Heat-bath dynamics of the Blume–Emery–Griffiths chain

Each site of an infinite chain has a spin +, 0 or −. There may be no bond +− or −+. A configuration's weight has a factor 3 for each bond ++ or −− and 4 for each spin 0. At rate 1 each site is redrawn given all the others. Bound the generator's gap Δ in equilibrium.

All bounds are rounded outwards (lower ones down, upper ones up). The percentage width comes from the printed bounds, as does the percentage after “at least”, which is rounded down.

Minus the generator is H = Σhᵢ, with projectors hᵢ = 1 − (conditional average over site i). In each context, with a dot for that site, the odds of +:0:− are
9:4:0 in +·+
3:4:0 in +·0 0·+
1:4:1 in 0·0
0:4:3 in 0·− −·0
0:4:9 in −·−
Elsewhere its value is forced.
The moves connect all fillings of 2 or more sites, so only constants are invariant.

Path coupling gives Δ ≥ κ if a one-site difference between two copies always heals faster, by κ, than it spreads. The same update rule extends to forbidden configurations, so the copies may pass through those. The difference heals at rate 1, and spreads at the total variation by which it shifts a neighbour's law. When the site beyond is +, 0, −, that is:
difference | either side | worst total
+/0 | 24/91, 11/42, 3/7 | 6/7
+/− | 9/13, 3/7, 9/13 | 18/13
0/− | 3/7, 11/42, 24/91 | 6/7
So κ = 1 − 18/13 = −5/13, which fails.

H² is H plus anticommutators, and only nearby ones can be negative. They obey {hᵢ,hⱼ} ≥ −c(hᵢ + hⱼ), with c the largest canonical correlation below 1 between the two sites, given the rest. The leading cases, one for each nonzero value:
context | joint weights | c²
+··+ | [[27,12,0], [12,16,0], [0,0,0]] | 288²/(39·28·39·28) = 0.0696
+··0 | [[9,12,0], [4,16,4], [0,0,0]] | 0.141
+··− | [[0,3,0], [0,4,3], [0,0,0]] | 9²/(3·7·7·3) = 9/49
So c ≤ 3/7: H² ≥ (1 − 2c)H gives Δ ≥ 1/7.

The transfer matrix on +, 0, − is [[3,4,0], [1,4,1], [0,4,3]]. From (x − 3)(x² − 7x + 4) = 0 its top eigenvalue is (7 + √33)/2, with left vector (1, 3.372, 1) and right (1, 0.8431, 1). Unrounded, these give P(++) = 0.09721, P(+0) = 0.10927, P(0+) = 0.10927, P(00) = 0.36850, P(0−) = 0.10927, P(−0) = 0.10927, P(−−) = 0.09721.

Upper bounds. A test function Σₓe^(ikx)uₓ gives Δ ≤ f/S, its Dirichlet form over its variance, per site. Below, [w] is 1 where the string w occurs and 0 elsewhere. For u = spin at k = 0, f sums probability × rate × |change|² over one direction of each move that contributes: +(0→+)+ 0.02034 × 9/13 × 1; +(0→+)0 0.06859 × 3/7 × 1; 0(0→+)+ 0.06859 × 3/7 × 1; 0(0→+)0 0.2313 × 1/6 × 1; 0(−→+)0 0.05783 × 1/6 × 4; 0(−→0)0 0.05783 × 2/3 × 1; 0(−→0)− 0.05144 × 4/7 × 1; −(−→0)0 0.05144 × 4/7 × 1; −(−→0)− 0.04576 × 4/13 × 1. S is the Fourier sum of the covariances at all distances, and both come from unrounded values. The best few distinct bounds from each length of string, with k the best multiple of π/2 or π/3 for each u:
u | mean | covariance at distance 0, 1, … | k | S | f | Δ ≤
spin | 0 | 0.413, 0.194, 0.0915 | 0 | 1.148 | 0.2614 | 0.228
[+] | 0.206 | 0.164, 0.0546, 0.0235 | 0 | 0.361 | 0.121 | 0.336
[0] | 0.587 | 0.242, 0.0239, 0.00235 | 0 | 0.2954 | 0.2229 | 0.755
[+] − [0] | −0.381 | 0.649, 0.102, 0.0282 | 0 | 0.952 | 0.567 | 0.596
[++] | 0.0972 | 0.0878, 0.0363, 0.0121 | 0 | 0.2040 | 0.1151 | 0.565
[+0] | 0.109 | 0.0973, −0.0119, −0.00118 | 0 | 0.0708 | 0.0623 | 0.880
[+++] | 0.0458 | 0.0437, 0.0195, 0.00805 | 0 | 0.1083 | 0.08778 | 0.811
[++0] | 0.0514 | 0.0488, −0.00265, −0.00265 | 0 | 0.0376 | 0.0382 | 1.02
Optimizing u on 2, 3, 4, 5, 6 sites (4, 10, 24, 58, 140 parameters, 0.2 s) gives Δ ≤ 0.2274, 0.2262, 0.2260, 0.2260, 0.2260 at k = 0.

Lower bounds. Let εₘ be the least nonzero level of m consecutive terms with the worst fixed boundary. Terms more than 1 apart commute, so their products are ≥ 0, and ‖h‖ ≤ 1. Squaring the block and adding its translates, as Knabe did, then gives Δ ≥ (mεₘ − 1)/(m − 1). Gosset and Mozgunov's weights j(m + 1 − j) on the terms give (28/27)(ε₆ − 3/28) at m = 6. A semidefinite program also finds a γ for which H² − γH splits into positive m-term pieces and positive distant products, so Δ ≥ γ.
m | largest matrix | εₘ ≥ | that boundary | Knabe | Gosset–Mozgunov | unknowns in the program | γ | seconds
2 | 7 | 4/7 | +…− | 1/7 | 1/7 | 9 | 0.142 | 0.03
3 | 17 | 0.4205 | 0…0 | 0.130 | 0.167 | 79 | 0.202 | 0.07
4 | 41 | 0.3517 | 0…0 | 0.1356 | 0.180 | 528 | 0.2203 | 0.2
5 | 99 | 0.3143 | 0…0 | 0.142 | 0.187 | 3244 | 0.2245 | 8
6 | 239 | 0.2917 | 0…0 | 0.150 | 0.191 | – | not run | 0.1

So 0.2245 ≤ Δ ≤ 0.2260, a width of 0.66% of the upper bound. The level ε₆ exceeds Δ by at least 29%.